Gap of an XYZ ferromagnet at its factorizing field on the breathing pyrochlore lattice

Spins ½ sit on the breathing pyrochlore lattice (each site has 3 up-tetrahedron bonds and 3 down-tetrahedron bonds). H sums a term h over the bonds: P + (3/2)Q on up-tetrahedron bonds and (1/2)P + (3/4)Q on down-tetrahedron bonds, where P projects on 3|↑↑⟩ − 5|↓↓⟩ and Q on the singlet. Bound the least nonzero level Δ in the limit of large tori.

All bounds are rounded outwards (lower ones down, upper ones up). The percentage width comes from the printed bounds.

In Pauli matrices, h = 5/8 − (81/136)XX′ − (21/136)YY′ − (1/8)ZZ′ − (2/17)(Z + Z′) on up-tetrahedron bonds and h = 5/16 − (81/272)XX′ − (21/272)YY′ − (1/16)ZZ′ − (1/17)(Z + Z′) on down-tetrahedron bonds. The two uniform products of |↑⟩ ± (√15/5)|↓⟩ have zero energy, and overlap by 1/4 per site.

Upper bounds. Call one ground state's spin 0 and the orthogonal spin 1. Then h on up-tetrahedron bonds gives 01 the energy 81/68 and 11 the energy 2/17, with amplitude −21/68 for 01 ↔ 10 and −√15/17 for 01 ↔ 11; h on down-tetrahedron bonds gives 01 the energy 81/136 and 11 the energy 1/17, with amplitude −21/136 for 01 ↔ 10 and −√15/34 for 01 ↔ 11. Waves of a few flips become orthogonal to both ground states on large tori. One flip spread evenly over all sites costs 3 × 15/17 + 3 × 15/34 = 135/34. The normalized uniform waves of one flip, two on up-tetrahedron bonds and two on down-tetrahedron bonds have the matrix [[135/34,−3√10/17,−3√10/34], [−3√10/17,491/68,0], [−3√10/34,0,305/34]], whose lowest level gives Δ ≤ 3.87. Bloch waves of all configurations within 1, 2, 3, 4 moves of one flip (16, 96, 662, 4690 per cell, 3 s) give 3.87, 3.86, 3.86, 3.85, and 96.0% of the best one's weight is on single flips.

Lower bounds come from H² ≥ γH. In H², products of disjoint bonds are ≥ 0, and adjacent ones obey {h,h′} ≥ −c(h + h′), with c set by the worse parity sector of three spins:
down-tetrahedron then down-tetrahedron, on ↓↑↑, ↑↓↑, ↑↑↓, ↓↓↓: h + h′ = [[69,−51,0,−30], [−51,102,−51,0], [0,−51,69,−30], [−30,0,−30,100]]/136, {h,h′} = [[1836,−3519,3501,−3030], [−3519,5202,−3519,3060], [3501,−3519,1836,−3030], [−3030,3060,−3030,5000]]/18496, c = 0.1774 ≤ 0.178
down-tetrahedron then up-tetrahedron, on ↓↑↑, ↑↓↑, ↑↑↓, ↓↓↓: h + h′ = [[87,−51,0,−60], [−51,153,−102,0], [0,−102,120,−30], [−60,0,−30,150]]/136, {h,h′} = [[1836,−3519,3501,−3030], [−3519,5202,−3519,3060], [3501,−3519,1836,−3030], [−3030,3060,−3030,5000]]/9248, c = 0.2516 ≤ 0.252
up-tetrahedron then up-tetrahedron, on ↓↑↑, ↑↓↑, ↑↑↓, ↓↓↓: h + h′ = [[69,−51,0,−30], [−51,102,−51,0], [0,−51,69,−30], [−30,0,−30,100]]/68, {h,h′} = [[1836,−3519,3501,−3030], [−3519,5202,−3519,3060], [3501,−3519,1836,−3030], [−3030,3060,−3030,5000]]/4624, c = 0.3549 ≤ 0.355
Also h ≤ h² ≤ (3/2)h on up-tetrahedron bonds and (1/2)h ≤ h² ≤ (3/4)h on down-tetrahedron bonds. So the weakest bonds, the up-tetrahedron ones, are left with γ = 1 − 4 × 0.355 − 6 × 0.252 ≈ −1.9, which proves nothing.

Knabe's argument squares the star of bonds at each site, which counts each adjacent pair once and each h² twice. The star of 6 has gap ≥ 0.572. Then the weakest bonds, the up-tetrahedron ones, are left with γ = 0.572 + 0.572 − 3/2 ≈ −0.36, which proves nothing.
The triangles of bonds have gap 26/17 or 13/17. Square each instead, correct the count of h², and pay c for the adjacent pairs left over. Then the weakest bonds, the down-tetrahedron ones, are left with γ = 2 × 13/17 − 3/4 − 6 × 0.252 ≈ −0.73, which proves nothing.

A semidefinite program instead splits H² − γH, sharing out its nearby products and each P and Q among clusters so that every cluster's operator is ≥ 0:
clusters added | shapes so far | unknown weights | Δ ≥ | seconds
three connected sites | 3 | 8 | 0.585 | 0.04
a site with its neighbours and all their mutual bonds | 4 | 28 | 1.51 | 0.2
loops of 3 and 6 sites | 5 | 36 | 2.06 | 0.3
all connected sets of 4 | 13 | 88 | 2.06 | 0.5
all connected sets of 5 | 29 | 316 | 2.86 | 1
two loops with a common bond, up to 7 sites | 31 | 368 | 3.43 | 2
Without the products of disjoint bonds, the last row would give 1.40.

So 3.43 ≤ Δ ≤ 3.85, a width of 11% of the upper bound.